Ising model on the two-sublattice honeycomb lattice: how to share the energy among clusters

The infinite two-sublattice honeycomb lattice consists of the integer points (x, y) with x − y ≡ 1 (type A) or 2 (type B) mod 3, with metric R² = x² + xy + y². Each site has a spin σ = ±1, and H = Σ J σᵢσⱼ − Σ h σᵢ, counting each pair once, with couplings labelled by symmetry class.

class | R² | example | pairs per site
1 | 1 | (1,0) to (0,1), A–B | 3/2
2 | 3 | (1,0) to (0,2), A–A | 3/2

Bound the ground-state energy per site, E₀, for (J₁, J₂, h) = (8, 1, 6), (5, 4, 3) and (4, 2, 13).

With spatial averages M = ⟨σ⟩ and C = ⟨σᵢσⱼ⟩, the energy per site is E = (3/2)J₁C₁ + (3/2)J₂C₂ − (1/2)hM_A − (1/2)hM_B. If a cluster's energy ε averages to E over its symmetry images, then E₀ ≥ min ε. Equal shares divide each coefficient by the number of such terms in the cluster. Optimized shares, from a linear program, move weight between terms that are congruent under the lattice's symmetries. Consistent marginals also allow differences of congruent products that are not in H, which average to zero too. Every bound is checked exactly on all states. The clusters need not be nested, and a site's letter also stands for its value.

sites | cluster | terms in M_A, M_B, C₁, C₂ | states up to symmetry
4 | a (1,0), b (−1,1), c (0,1), d (0,2) | 3, 1, 3, 3 | 8
7 | a (0,−1), b (1,0), c (−1,1), d (0,1), e (2,1), f (0,2), g (−2,3) | 6, 1, 3, 9 | 40
10 | a (2,−2), b (0,−1), c (1,−1), d (3,−1), e (1,0), f (2,0), g (−1,1), k (0,1), l (2,1), m (0,2) | 7, 3, 9, 12 | 208
12 | a (4,−3), b (2,−2), c (3,−2), d (0,−1), e (3,−1), f (−2,0), g (−1,0), k (−1,1), l (2,1), m (0,2), o (1,2), p (1,3) | 9, 3, 9, 12 | 752

The 4-site cluster can be checked by hand. The table below lists its states up to symmetry, with their sums of the terms in M_A, M_B, C₁, C₂, and their energies.
For (8, 1, 6), equal shares for (M_A, M_B, C₁, C₂) are (−1, −3, 4, 1/2), which gives ε₁ ≥ −21/2.
For (5, 4, 3), equal shares are (−1/2, −3/2, 5/2, 2), which gives ε₂ ≥ −11/2.
For (4, 2, 13), equal shares are (−13/6, −13/2, 2, 1), which gives ε₃ ≥ −23/3.

abcd | sums of its terms | 2ε₁ | 2ε₂ | 6ε₃
++++ | 3, 1, 3, 3 | 15 | 21 | −24
+++− | 1, 1, 1, −1 | −1 | −3 | −46
++−+ | 3, −1, −3, 3 | −21 | −3 | −18
++−− | 1, −1, −1, −1 | −5 | −7 | 8
+−+− | −1, 1, −1, −1 | −13 | −11 | −44
+−−− | −1, −1, 1, −1 | 15 | 5 | 58
−−+− | −3, 1, −3, 3 | −21 | −3 | −18
−−−− | −3, −1, 3, 3 | 39 | 33 | 132

For (8, 1, 6), take σ = +1 on type A and σ = −1 on type B. Its moments (M_A, M_B, C₁, C₂) are (1, −1, −1, 1), so E₀ ≤ −21/2. The table gives a lowest state of each cluster under equal shares, and its lower bounds. Gaps, in brackets, are relative to the ordering energy (a uniformly random configuration’s energy minus this one’s), 21/2. Consistent marginals gain nothing over optimized shares on these clusters. An entry “same” repeats the bound to its left.

sites | lowest state | equal | optimized
4 | ++−+ | −21/2 | same
7 | +−−++−+ | −31/2 (48%) | −21/2
10 | ++−++−+−++ | −21/2 | same
12 | ++−+++−+−−+− | −11 (4.8%) | −21/2

So E₀ = −21/2. On 7 sites equal shares pick +−−++−+, which, averaged over the cluster's symmetries, gives ⟨b⟩ = −1 but ⟨a⟩ = 1, although these are congruent.

For (5, 4, 3), take σ = −1 only at (1,0), (0,2), with periods (3,0), (0,3) (6-site √3×√3 cell). Its moments are (−1/3, 1, −1/3, −1/3), so E₀ ≤ −11/2. Gaps, in brackets, are relative to the ordering energy, 11/2. Consistent marginals gain nothing over optimized shares on these clusters.

sites | lowest state | equal | optimized
4 | +−+− | −11/2 | same
7 | +−−++−+ | −11 (100%) | −11/2
10 | +−+−−++++− | −95/14 (23%) | −11/2
12 | −++−−−+++−+− | −13/2 (18%) | −11/2

So E₀ = −11/2. On 7 sites equal shares pick +−−++−+, which gives ⟨bc⟩ = 1 but ⟨ab⟩ = −1.

For (4, 2, 13), take σ = −1 only at (1,0), with periods (3,0), (0,3) (6-site √3×√3 cell). Its moments are (1/3, 1, 1/3, −1/3), so E₀ ≤ −23/3. Gaps, in brackets, are relative to the ordering energy, 23/3. Consistent marginals gain nothing over optimized shares on these clusters.

sites | lowest state | equal | optimized
4 | +++− | −23/3 | same
7 | +−−++−+ | −27/2 (76%) | −23/3
10 | ++++−+++++ | −64/7 (19%) | −23/3
12 | +++−−++++−++ | −49/6 (6.5%) | −23/3

So E₀ = −23/3.

The linear programs for the two largest clusters took 0.08 s on 10 sites and 0.2 s on 12 sites.